Counting the levels of the Cornell potential for bottom–charm mesons

In the continuum in three dimensions, H = −0.4∇² + V(r), in GeV and GeV⁻¹, for a reduced mass of 1.25, with V(r) = −0.25/r + 0.15r. For E = 1.4, 1.1 and 0.8, limit the number N(ℓ) of levels below E with angular momentum ℓ, and the total Σ(2ℓ + 1)N(ℓ).

Limits and their constants are rounded outwards to the digits shown (lower ones down, upper ones up), before being turned into whole counts; bounds on q may have an extra margin. The tables' limits and the percentages come from the printed numbers.

In t = ln r, N(ℓ) counts the levels of −d²/dt² − q below −λ², where λ = ℓ + ½ and q = r²(E − V)/0.4. At E = 1.4, q = 0.125r(5 + 28r − 3r²), which peaks at r ≈ 6.3 and vanishes at 9.51. As q ≤ 49.09 ≤ 7.5², only ℓ ≤ 6 can count (Hardy). Each nodal interval needs its own share of ∫q₊^p dt, where q₊ = max(q, 0) (Bargmann for p = 1, otherwise Glaser–Martin–Grosse–Thirring):
∫q₊ dt ≈ 56.703, times 1/2, gives N ≤ 28.36/λ
∫q₊² dt ≈ 1862.94, times 3/16, gives N ≤ 349.4/λ³
∫q₊⁴ dt ≈ 3090700, times 945/8192, gives N ≤ 356600/λ⁷
∫√q₊ dt ≈ 12.927, times 2/π, gives N ≤ 8.23, as V is monotonic (Calogero–Cohn)
Solvable wells in t, with y ∝ r^b, give both limits. Morse's c + A(2y − y²) has ⌈(√A − √(λ² − c))/|b| − ½⌉ levels. A negative count means none. Interval arithmetic proves:
(a) Aimed at ℓ = 0, y = (r/6.3)² allows q ≥ 49(2y − y²), so N ≥ ⌈3.000 − λ/2⌉.
(b) Aimed at ℓ = 0, y = (r/6.3)^(3/2) allows q ≤ 0.01 + 50(2y − y²), so N ≤ ⌈4.215 − 2√(λ² − 0.01)/3⌉.
The table has the three integral limits that depend on λ, which are to be rounded down, and the lettered ones, which are to be rounded up. Then come the range that all the limits prove, Calogero and Cohn's included, and the true N from a validated node count.
ℓ | p=1 | p=2 | p=4 | (a) | (b) | proved | N
0 | 56.8 | 2800 | 45700000 | 2.75 | 3.89 | 3–4 | 4
1 | 18.91 | 104 | 20900 | 2.25 | 3.22 | 3–4 | 3
2 | 11.4 | 22.4 | 585 | 1.75 | 2.55 | 2–3 | 3
3 | 8.11 | 8.15 | 55.5 | 1.25 | 1.89 | 2 | 2
4 | 6.31 | 3.84 | 9.55 | 0.75 | 1.22 | 1–2 | 1
5 | 5.16 | 2.11 | 2.35 | 0.25 | 0.55 | 1 | 1
6 | 4.37 | 1.28 | 0.73 | −0.25 | −0.11 | 0 | 0
The total, 62, is bracketed by 3 + 9 + 10 + 14 + 9 + 11 = 56 and 4 + 12 + 15 + 14 + 18 + 11 = 74. For ℓ ≤ 6, Bargmann alone allows 382, and all the integrals 177. Numerically, as λ rises from ½, N drops at λ ≈ 0.92, 2.67, 4.42 and 6.15. These have Σλ ≈ 14.16 and Σλ³ ≈ 338.8, which are 50% and 97% of their Lieb–Thirring limits, 28.36 and 349.4.

At E = 1.1, q = 0.125r(5 + 22r − 3r²), which peaks at r ≈ 5.0 and vanishes at 7.55. As q ≤ 25.01 ≤ 5.5², only ℓ ≤ 4 can count. The integrals are about 29.301, 488.21, 209810 and 9.4657, so N ≤ 14.66/λ, 91.54/λ³, 24210/λ⁷ and 6.03.
(a) Aimed at ℓ = 0, y = (r/5)² allows q ≥ −0.01 + 25(2y − y²), so N ≥ ⌈2.000 − √(λ² + 0.01)/2⌉.
(b) Aimed at ℓ = 0, y = (r/5)^(3/2) allows q ≤ 0.01 + 25(2y − y²), so N ≤ ⌈17/6 − 2√(λ² − 0.01)/3⌉.
ℓ | p=1 | p=2 | p=4 | (a) | (b) | proved | N
0 | 29.4 | 733 | 3100000 | 1.74 | 2.51 | 2–3 | 3
1 | 9.78 | 27.2 | 1420 | 1.24 | 1.84 | 2 | 2
2 | 5.87 | 5.86 | 39.7 | 0.74 | 1.17 | 1–2 | 1
3 | 4.19 | 2.14 | 3.77 | 0.24 | 0.51 | 1 | 1
4 | 3.26 | 1.01 | 0.65 | −0.26 | −0.16 | 0 | 0
The total, 21, is bracketed by 2 + 6 + 5 + 7 = 20 and 3 + 6 + 10 + 7 = 26.

At E = 0.8, q = 0.625r + 2r² − 0.375r³, which peaks at r ≈ 3.7 and vanishes at 5.63. As q ≤ 10.7 ≤ 3.5², only ℓ ≤ 2 can count. The integrals are about 12.909, 91.314, 7164.9 and 6.4762, so N ≤ 6.455/λ, 17.13/λ³, 826.6/λ⁷ and 4.13.
(a) Aimed at ℓ = 0, y = (r/3.9)² allows q ≥ 10(2y − y²), so N ≥ ⌈1.081 − λ/2⌉.
(b) Aimed at ℓ = 0, y = (r/3.7)^(3/2) allows q ≤ 0.01 + 11(2y − y²), so N ≤ ⌈1.712 − 2√(λ² − 0.01)/3⌉.
ℓ | p=1 | p=2 | p=4 | (a) | (b) | proved | N
0 | 12.91 | 138 | 106000 | 0.83 | 1.39 | 1–2 | 2
1 | 4.31 | 5.08 | 48.4 | 0.33 | 0.72 | 1 | 1
2 | 2.59 | 1.10 | 1.36 | −0.17 | 0.05 | 0–1 | 0
The total, 5, is bracketed by 1 + 3 = 4 and 2 + 3 + 5 = 10.